18 particles with the Coulomb repulsion 1/r in a periodic 3D cell

18 identical classical particles lie in a periodic cell of volume 18, which is a cube. They and their images interact by v(r) = 1/r, in a uniform neutralizing background. Enclose e₀, the least value of the energy per particle e.

Bounds are rounded outwards (lower ones down, upper ones up). Gaps come from the printed bounds.

The edges are 2.621, 2.621, 2.621, and the wave exp(2πik·x) with indices (n₁ n₂ n₃) has k² = q/6.868, where q = n₁² + n₂² + n₃². Take Ewald's split v = s + w with s = erfc(√π r)/r, and let a hat denote the Fourier transform. Then e = b + ½ Σ s(r) + ½ Σ m ŵ(k). The first sum is over a particle's partners and images, averaged over particles, and the second over k ≠ 0, with m = |Σ exp(2πik·x)|²/324. The constant is b = [−ŝ(0) − w(0)]/2 = −1.5. Both sums are nonnegative, and a particle's own images give 5.79×10⁻¹¹, so e₀ ≥ −1.5000.

A Bravais lattice fits if its reciprocal basis has integer indices with determinant ±18. The best found are:
basis | q | first three r (partners) | ½ Σ s | ½ Σ m ŵ | e, at most
(1 −1 −2) (0 3 0) (2 −1 2) | 6, 9, 9 | 0.977 (2), 1.06 (2), 1.09 (2) | 0.03328 | 0.03884 | −1.4278
(1 2 1) (0 2 −2) (2 −1 −2) | 6, 8, 9 | 0.966 (2), 1.03 (2), 1.146 (2) | 0.03443 | 0.03978 | −1.4257
(1 1 2) (0 3 0) (3 0 0) | 6, 9, 9 | 0.977 (4), 1.235 (6), 1.31 (4) | 0.03582 | 0.04014 | −1.4240
(1 −1 −2) (0 2 −2) (3 0 0) | 6, 8, 9 | 0.966 (2), 0.977 (2), 1.201 (2) | 0.0370 | 0.0412 | −1.4218
The best of 304 numerical descents is lower by 0.0045. A particle's nearest partners average 6 at 1.04 and 6 at 1.24, and its verified energy gives e₀ ≤ −1.4323.

Following Delsarte and Yudin, move a function g(x) = Σ g_k cos(2πk·x)/18 from the first sum to the second. Both stay nonnegative if g lies below s summed over images and g_k ≥ −ŵ(k), and the bound rises by [g₀ − g(0)]/2. Linear programs find g, and Taylor bounds on boxes prove the inequality. Gaps are relative to the 0.0677 between b and the upper bound. Unused waves have g_k = 0, so their ½ Σ m ŵ is dropped, which is listed for the best trial on the same scale. The relaxed (dual) optimum can give an unused wave an impossible m ≤ −0.002, and the first with k² < 5.5 is named.
q up to | waves | lower bound | gap | dropped | violated | seconds
2 | 18 | −1.4947 | 92% | 54% | m(1 1 1) = −0.56 | 0.2
5 | 56 | −1.4756 | 64% | 54% | m(2 1 1) = −0.017 | 0.3
8 | 92 | −1.4714 | 58% | 28% | m(3 1 1) = −0.089 | 0.2
16 | 256 | −1.4458 | 20% | 0.22% | m(3 2 2) = −0.036 | 0.4
25 | 514 | −1.4448 | 18% | under 0.1% | m(5 1 0) = −0.018 | 0.9
33 | 798 | −1.4448 | 18% | under 0.1% | m(4 3 3) = −0.011 | 0.8
So −1.4448 ≤ e₀ ≤ −1.4323.

Some waves of the best certificate, with m averaged over those related by symmetry (uncertified; 0 means zero within the solvers' tolerance):
indices | number | q | k | ŵ | ŵ + g_k | m, relaxed | m, trial
(1 0 0) | 6 | 1 | 0.382 | 1.38 | 1.37 | 0 | 0
(1 1 0) | 12 | 2 | 0.540 | 0.438 | 0.414 | 0 | 0
(1 1 1) | 8 | 3 | 0.661 | 0.185 | 0.156 | 0 | 0
(2 0 0) | 6 | 4 | 0.763 | 0.0877 | 0.0600 | 0 | 0
(2 1 0) | 24 | 5 | 0.853 | 0.0444 | 0.0211 | 0 | 0
(2 1 1) | 24 | 6 | 0.935 | 0.0234 | 0.0049 | 0 | 0.063
(2 2 0) | 12 | 8 | 1.079 | 0.00704 | 0 | 0.40 | 0
(2 2 1) | 24 | 9 | 1.145 | 0.00396 | 0 | 0.15 | 0.19
(3 0 0) | 6 | 9 | 1.145 | 0.00396 | 0 | 0.015 | 0.75
(3 1 0) | 24 | 10 | 1.207 | 0.00226 | 0 | 0.19 | 0
(3 1 1) | 24 | 11 | 1.266 | 0.00130 | 0.00050 | 0 | 0
(2 2 2) | 8 | 12 | 1.322 | 0.000753 | 0.0024 | 0 | 0.25
Over all waves, and from unrounded values, the trial's ½ Σ (ŵ + g_k) m is 54% of the gap, with 30% from (2 1 1), and its pairs' s − g is the rest.

The infinite bcc crystal has e = −1.4442. That lies within the enclosure, so no frustration is proved.